Testing second-order perturbation theory for a three-term power-law potential in two dimensions

(a) A particle in two dimensions has H = −∇² + V with V = r²/10 + r/10 − 1/r (ħ²/2m = 1). E₀ is its lowest energy. Let C be the energy through second order in P = r²/10 + r/10. First order is too high and the second-order term is negative, which suggests E₀ ≥ C. Prove or refute this.
(b) As in (a), with V = r²/10 + r/5 − 1/r and P = r²/10 + r/5.

Bounds are rounded outwards (lower ones down, upper ones up), and in the proof C is rounded towards E₀. Gaps and percentages come from the rounded numbers as printed.

(a) The ground state has no node, so work among radial states. Here ∇²ψ = ψ″ + ψ′/r, with weight r.

Without P the state is φ = e^(−r), at energy −1. Averaging over the normalized φ², ⟨rⁿ⁺¹⟩/⟨rⁿ⟩ = (n + 2)/2, so ⟨r⟩ = 1, ⟨r²⟩ = 3/2, ⟨r³⟩ = 3, ⟨r⁴⟩ = 15/2 and ⟨r⁵⟩ = 45/2. Then the first order is ⟨r²/10 + r/10⟩ = 3/20 + 1/10 = 1/4. The correction gφ solves −∇²g + 2g′ = −r²/10 − r/10 + 1/4, and matching powers gives g = −r³/60 − r²/16. The second order is
  ⟨g(P − 1/4)⟩ = ⟨−r⁵/600 − 19r⁴/2400 − r³/480 + r²/64⟩ = −3/80 − 19/320 − 1/160 + 3/128 = −51/640
so C = −1 + 1/4 − 51/640 = −531/640 < −0.8296.

For real W(r), integrating ‖ψ′ + Wψ‖² by parts gives H = A†A + U, with A = d/dr + W and U = V + div W − W², where div W = W′ + W/r (it is enough to treat ψ that vanish near r = 0). As A†A ≥ 0, E₀ ≥ inf U, and a number lies under U if the difference can be written with no negative term. With W = br + a, U = (1/10 − b²)r² + (1/10 − 2ab)r + 2b − a² + (a − 1)/r, and inf U is largest near a = 1.00 and b = 0.126. For W = r/8 + 1,
  div W = 1/4 + 1/r and W² = r²/64 + r/4 + 1
  U = 27r²/320 − 3r/20 − 3/4
  U + 49/60 = 27r²/320 − 3r/20 + 1/15 = (27/320)(r − 8/9)² ≥ 0
so E₀ ≥ −49/60 > −0.8167. That exceeds C, so the claim is true here.

Upper bound. The mean energy of any trial state is at least E₀. The state ψ = e^(−ar) has ⟨rⁿ⁺¹⟩/⟨rⁿ⟩ = (n + 2)/(2a), and kinetic energy a². So ⟨H⟩ = a² + 3/(20a²) + 1/(10a) − 2a, which has a minimum near a = 1.14, and a = 6/5 gives E₀ ≤ 36/25 + 5/48 + 1/12 − 12/5 = −309/400 = −0.7725.

A more flexible state does better. Take ψ = (1 + 9r/16)φ with φ = e^(−3r/2), so that ψ′/φ = −27r/32 − 15/16. Averaging over the normalized φ², ⟨rⁿ⁺¹⟩/⟨rⁿ⟩ = (n + 2)/3, so ⟨1/r⟩ = 3, ⟨r⟩ = 2/3, ⟨r²⟩ = 2/3, ⟨r³⟩ = 8/9 and ⟨r⁴⟩ = 40/27. Then
  norm = ⟨81r²/256 + 9r/8 + 1⟩ = 27/128 + 3/4 + 1 = 251/128
  kinetic = ⟨729r²/1024 + 405r/256 + 225/256⟩ = 243/512 + 135/128 + 225/256 = 1233/512
  potential = ⟨81r⁴/2560 + 369r³/2560 + 17r²/80 − 277r/1280 − 9/8 − 1/r⟩ = 3/64 + 41/320 + 17/120 − 277/1920 − 9/8 − 3 = −7589/1920
and E₀ ≤ (1233/512 − 7589/1920)/(251/128) < −0.7875.

So −0.8167 ≤ E₀ ≤ −0.7875, a gap of 2.3% of the kinetic energy (1.26). Numerically (uncertified) E₀ ≈ −0.78979. On the same scale the lower bound misses it by 2.1%, and the upper bounds −0.7725 and −0.7875 by 1.4% and 0.18%. C ≈ −0.82969 lies below the numerical E₀ by 3.2% of that scale.

(b) Without P the state is φ = e^(−r), at energy −1. Averaging over the normalized φ², ⟨rⁿ⁺¹⟩/⟨rⁿ⟩ = (n + 2)/2, so ⟨r⟩ = 1, ⟨r²⟩ = 3/2, ⟨r³⟩ = 3, ⟨r⁴⟩ = 15/2 and ⟨r⁵⟩ = 45/2. Then the first order is ⟨r²/10 + r/5⟩ = 3/20 + 1/5 = 7/20. The correction gφ solves −∇²g + 2g′ = −r²/10 − r/5 + 7/20, and matching powers gives g = −r³/60 − 7r²/80. The second order is
  ⟨g(P − 7/20)⟩ = ⟨−r⁵/600 − 29r⁴/2400 − 7r³/600 + 49r²/1600⟩ = −3/80 − 29/320 − 7/200 + 147/3200 = −15/128
so C = −1 + 7/20 − 15/128 = −491/640 < −0.7671.

With W = br + a, U = (1/10 − b²)r² + (1/5 − 2ab)r + 2b − a² + (a − 1)/r, and inf U is largest near a = 1.00 and b = 0.164. For W = r/6 + 1,
  div W = 1/3 + 1/r and W² = r²/36 + r/3 + 1
  U = 13r²/180 − 2r/15 − 2/3
  U + 11/15 = 13r²/180 − 2r/15 + 1/15 = (1/15)(r − 1)² + r²/180 ≥ 0
so E₀ ≥ −11/15 > −0.7334. That exceeds C, so the claim is true here.

Upper bound. The state ψ = e^(−ar) has ⟨rⁿ⁺¹⟩/⟨rⁿ⟩ = (n + 2)/(2a), and kinetic energy a². So ⟨H⟩ = a² + 3/(20a²) + 1/(5a) − 2a, which has a minimum near a = 1.17, and a = 6/5 gives E₀ ≤ 36/25 + 5/48 + 1/6 − 12/5 = −827/1200 < −0.6891.

A more flexible state does better. Take ψ = (1 + 5r/6)φ with φ = e^(−5r/3), so that ψ′/φ = −25r/18 − 5/6. Averaging over the normalized φ², ⟨rⁿ⁺¹⟩/⟨rⁿ⟩ = 3(n + 2)/10, so ⟨1/r⟩ = 10/3, ⟨r⟩ = 3/5, ⟨r²⟩ = 27/50, ⟨r³⟩ = 81/125 and ⟨r⁴⟩ = 243/250. Then
  norm = ⟨25r²/36 + 5r/3 + 1⟩ = 3/8 + 1 + 1 = 19/8
  kinetic = ⟨625r²/324 + 125r/54 + 25/36⟩ = 25/24 + 25/18 + 25/36 = 25/8
  potential = ⟨5r⁴/72 + 11r³/36 + 13r²/30 − 89r/180 − 5/3 − 1/r⟩ = 27/400 + 99/500 + 117/500 − 89/300 − 5/3 − 10/3 = −28783/6000
and E₀ ≤ (25/8 − 28783/6000)/(19/8) < −0.7040.

So −0.7334 ≤ E₀ ≤ −0.7040, a gap of 2.2% of the kinetic energy (1.32). Numerically (uncertified) E₀ ≈ −0.70639. On the same scale the lower bound misses it by 2.0%, and the upper bounds −0.6891 and −0.7040 by 1.3% and 0.18%. C ≈ −0.76719 lies below the numerical E₀ by 4.6% of that scale.